4 + 8 unequal charges on the sphere S² with the Riesz repulsion 1/r²

12 classical particles lie on the unit sphere in ℝ³: 4 of kind A with charge q = 1 and 8 of kind B with charge q = 2. A pair at chord distance r has the energy qq′ times 1/r². Enclose the lowest total energy E₀.

Bounds are rounded outwards (lower ones down, upper ones up) after allowing for numerical error, which can move even a round value. Unless stated otherwise, gaps come from the printed bounds.

With t = x·y = 1 − r²/2, two unit charges have f(t) = 1/(2 − 2t). The zonal polynomials of S² are P₁ = t, P₂ = (3t² − 1)/2, P₃ = (5t³ − 3t)/2, P₄ = (35t⁴ − 30t² + 3)/8, … By the addition theorem, Σ_ij z_i z_j P_k(t_ij) ≥ 0 for any weights z.

First take z = q. Then any h = Σ c_k P_k ≤ f with c₁, c₂, … ≥ 0 gives E₀ ≥ [400c₀ − 36h(1)]/2, as Σq = 20 and Σq² = 36. That is the Delsarte–Yudin problem for M = 100/9 ≈ 11.111 equal particles. If their low multipoles vanished, a particle's partners would have Σ t^j = M⟨t^j⟩ − 1, with the uniform average ⟨t^j⟩, that is −1, 2.7037, −1, 1.2222, −1, … The best h of degree m touches f at the nodes t of their Gauss or Radau rule, with weights w, and proves 18 Σ w f. The table uses the unrounded t and w.
m | t (w) | f(t) | lower bound
1 | −0.099 (10.11) | 0.4550 | 82.8
2 | −1 (2.44), 0.187 (7.68) | 0.2500, 0.6150 | 95.9
3 | −0.650 (4.64), 0.369 (5.47) | 0.3030, 0.7920 | 103.28
4 | −1 (0.84), −0.483 (4.46), 0.414 (4.82) | 0.2500, 0.3371, 0.8529 | 104.74

A single h touches f at the same t for all pairs, whatever their charges. Instead give pairs of the kinds a and b their own h_ab = c_ab + Σ G_k[a, b] P_k ≤ f. If the matrices G_k are positive semidefinite, each multipole term T_k = ½ Σ_ij q_i q_j G_k[a_i, a_j] P_k(t_ij) is nonnegative, and E is a constant plus Σ_pairs qq′(f − h_ab) + Σ T_k. A certificate of degree 4, checked in interval arithmetic, is
h_AA = 0.82156 + 1.128 P₁ + 0.8923 P₂ + 0.5497 P₃ + 0.2138 P₄
h_AB = 0.7854 + 0.9831 P₁ + 0.6974 P₂ + 0.3606 P₃ + 0.1108 P₄
h_BB = 0.74229 + 0.8569 P₁ + 0.5452 P₂ + 0.2381 P₃ + 0.0575 P₄
The G_k pass an exact positivity test, with determinants 9.8×10⁻⁵, 0.00012, 0.00085, 1.7×10⁻⁵. The constant is qq′c_ab for each pair, less ½q² Σ_k G_k[a, a] for each particle:
E₀ ≥ 6 × 0.82156 + 64 × 0.7854 + 112 × 0.74229 − 2 × 2.7838 − 16 × 1.6977 = 105.60064.

Semidefinite programs give the best certificates. The middle columns are the dual optimum's nearest shell with at least 0.05 partners, as t (partners), and are uncertified.
degree | A around A | A around B | B around B | lower bound | seconds
1 | −0.014 (3) | −0.066 (4) | −0.122 (7) | 82.8 | 0.05
2 | 0.31 (2.95) | 0.235 (2.82) | 0.152 (5.46) | 96.13 | 0.08
4 | 0.618 (1.15) | 0.497 (1.8) | 0.35 (3.54) | 105.606 | 0.1
5 | 0.624 (0.27) | 0.502 (2.09) | 0.349 (3.29) | 105.683 | 0.2
9 | 0.608 (0.19) | 0.498 (2.13) | 0.362 (3.14) | 105.736 | 0.3
16 | 0.609 (0.22) | 0.498 (2.12) | 0.362 (3.15) | 105.736 | 0.6

The best of 800 numerical descents (point group C2v) has its nearest pairs in these ranges (up to four in a row).
pairs | t (partners) | energy of all such pairs
A around A | 0.65 (0.5), 0.59 (2), −0.17 (0.5) | 6.6966
A around B | 0.52 to 0.5 (1), 0.4 (0.25), −0.19 (0.5), −0.31 (0.5) | 34.9042
B around B | 0.41 to 0.33 (3.75), −0.35 (0.5), −0.56 to −0.61 (2.25), −0.94 (0.5) | 64.3575
So 105.736 ≤ E₀ ≤ 105.959. Relative to the upper bound, the gap is 1.2% with a single h of degree 4, and with matrices 22% at degree 1, 9.3% at 2, 0.33% at 4, 0.26% at 5, 0.21% at 9 and 0.21% at 16.

From unrounded values, the last gap comes from T₁ (23%), f − h on AB pairs (20%), f − h on BB pairs (19%), T₆ (10%) and other terms, each no larger (28% in all). In the degree-16 certificate, the top eigenvectors of G₁, G₂, …, times the charges, weight a B 1.7, 1.51, 1.25, 0.92, 0.41, −0.52 times as much as an A, against the charge ratio 2.